Bounds on ground-state correlations in the spinless t–V model on the two-leg ladder with flux π at n = 1/2

Spinless fermions move on an infinite one-dimensional lattice with sites A and B in each cell. Each cell's bonds, with the far end's cell offset in brackets, are of two types:
  α: A–A(1), with t = 1; B–B(1), with t = −1
  β (rungs): A–B, with t = 1
Each site has three bonds.

  H = Σ_bonds [−t T_ij + V q_i q_j],

with T_ij = c†_i c_j + h.c. and q_i = n_i − ½. Here V = 1.5. There are n = 1/2 fermions per site, or 1 per cell, and e is the ground-state energy per site. What can be proved about ⟨q(A0) q(B0)⟩ and ⟨T(A0,A1)⟩ and about other local means, in any ground state averaged over the translations and point symmetries of H? Sites are named by position, so B1 is site B of cell 1.

Bounds and proved ranges are rounded outwards (lower ends down, upper ends up), and a tiny safety margin can shift even round values. Percentages and ratios come from the printed numbers.

Averaging also over the particle–hole symmetry changes none of the means bounded here. The state's expectation values (moments) have the given density, and obey four more kinds of constraint. Minimizing and maximizing a mean over all symmetric moments that do so is a semidefinite program, whose dual certifies the range. Symmetries may change signs of c, so within a type a hopping on a bond of opposite t counts with a minus sign.

Positivity: ⟨O†O⟩ ≥ 0 for every O on one bond, and for all linear combinations of the following. Operators are taken from windows: those of radius 0 to 12, counted in bonds, around the sites A0 B0 A1 B1 A2 B2 A3 B3 hold 8, 12, 16, 20, …, 52 and 56 sites. The largest supplies c_i. That of radius 6 supplies n_i; c†_i c_j; c_i c_j; q_i c_j. Here a pair i, j is a bond. Adjoints are included. Positivity is also imposed for all O on the sites A0 B0 A1 B1 A2 B2. These involve 428 moments and give e ≥ −1.06457.

Energy: a ground state lies below every trial state. Uncorrelated sites, filled at random, have energy 0. A Hartree–Fock state with about equal densities on all sites gives e ≤ −1.01728. Matrix-product states of bond dimension 16 and 40 give e ≤ −1.05612 and −1.05615. So the moments' energy is held below −1.05615.

Stationarity: ⟨[H, O]⟩ = 0 for every number-conserving O. A search among O of low degree gave 13 independent equations with no new moments, raising the bound to −1.06437.

Stability: the state is a ground state of H − μN for some chemical potential μ, so ⟨O†[H − μN, O]⟩ ≥ 0. This is imposed for linear combinations of one-site operators from the window of radius 6. Particle–hole symmetry allows μ = 0, so they may add or remove particles. For Hermitian O it is the sum rule ⟨[O, [H, O]]⟩ ≥ 0:
  O = q(A0) gives ⟨T(A0,B0)⟩ + 2⟨T(A0,A1)⟩ ≥ 0.

The table has the proved ranges as constraints are added, and then as some are weakened again.
constraints | ⟨q(A0) q(B0)⟩ | ⟨T(A0,A1)⟩ | seconds
single bonds and energy | −0.2500 to 0.2500 | −0.0064 to 1.0000 | <0.1
positivity and energy | −0.1716 to −0.1081 | 0.4257 to 0.5373 | 5
+ stationarity | −0.1511 to −0.1274 | 0.4621 to 0.5015 | 4
+ stability | −0.1511 to −0.1274 | 0.4621 to 0.5015 | 4
all four, with the mean-field ceiling −1.01728 | −0.1668 to −0.0949 | 0.4051 to 0.5196 | 4
no energy ceiling | −0.2436 to −0.0109 | −0.0001 to 0.5375 | 4
no energy ceiling and no stability | −0.2500 to 0.2500 | −0.5444 to 0.5563 | 4
For ⟨q(A0) q(B0)⟩, stationarity narrows the range by 63%. With no ceiling it is 9.8 times as wide, and there stability cuts 53% of the range. For ⟨T(A0,A1)⟩, stationarity narrows the range by 65%. With no ceiling it is 14 times as wide, and there stability cuts 51% of the range.

With all constraints, the proved ranges are these, beside uncertified values.
mean | bonds apart | proved range | best trial state | mean field
⟨T(A0,A1)⟩ | 1 | 0.4621 to 0.5015 | 0.4774 | 0.5038
⟨T(A0,B0)⟩ | 1 | 0.549 to 0.651 | 0.634 | 0.669
⟨T(A0,A3)⟩ | 3 | −0.113 to −0.021 | −0.068 | −0.081
⟨T(A0,B2)⟩ | 3 | −0.129 to −0.048 | −0.107 | −0.120
⟨q(A0) q(B0)⟩ | 1 | −0.1511 to −0.1274 | −0.1433 | −0.1119
⟨q(A0) q(A1)⟩ | 1 | −0.129 to −0.095 | −0.103 | −0.063
⟨q(A0) q(B1)⟩ | 2 | 0.034 to 0.078 | 0.051 | 0.000
⟨q(A0) q(A2)⟩ | 2 | 0.008 to 0.073 | 0.030 | 0.000
⟨q(A0) q(A3)⟩ | 3 | −0.067 to 0.026 | −0.017 | −0.002
⟨q(A0) q(B2)⟩ | 3 | −0.074 to −0.002 | −0.030 | −0.004
⟨q(A0) q(A4)⟩ | 4 | −0.040 to 0.063 | 0.008 | 0.000
⟨q(A0) q(B3)⟩ | 4 | −0.027 to 0.067 | 0.015 | 0.000

The ranges prove, for instance, ⟨T(A0,B0)⟩ > ⟨T(A0,A1)⟩. They exclude the mean-field value of ⟨T(A0,A1)⟩, ⟨T(A0,B0)⟩, ⟨q(A0) q(B0)⟩, ⟨q(A0) q(A1)⟩, ⟨q(A0) q(B1)⟩ and ⟨q(A0) q(A2)⟩. The energy itself is known to 0.78% of the 1.05615 gained over the uncorrelated sites: −1.06437 ≤ e ≤ −1.05615.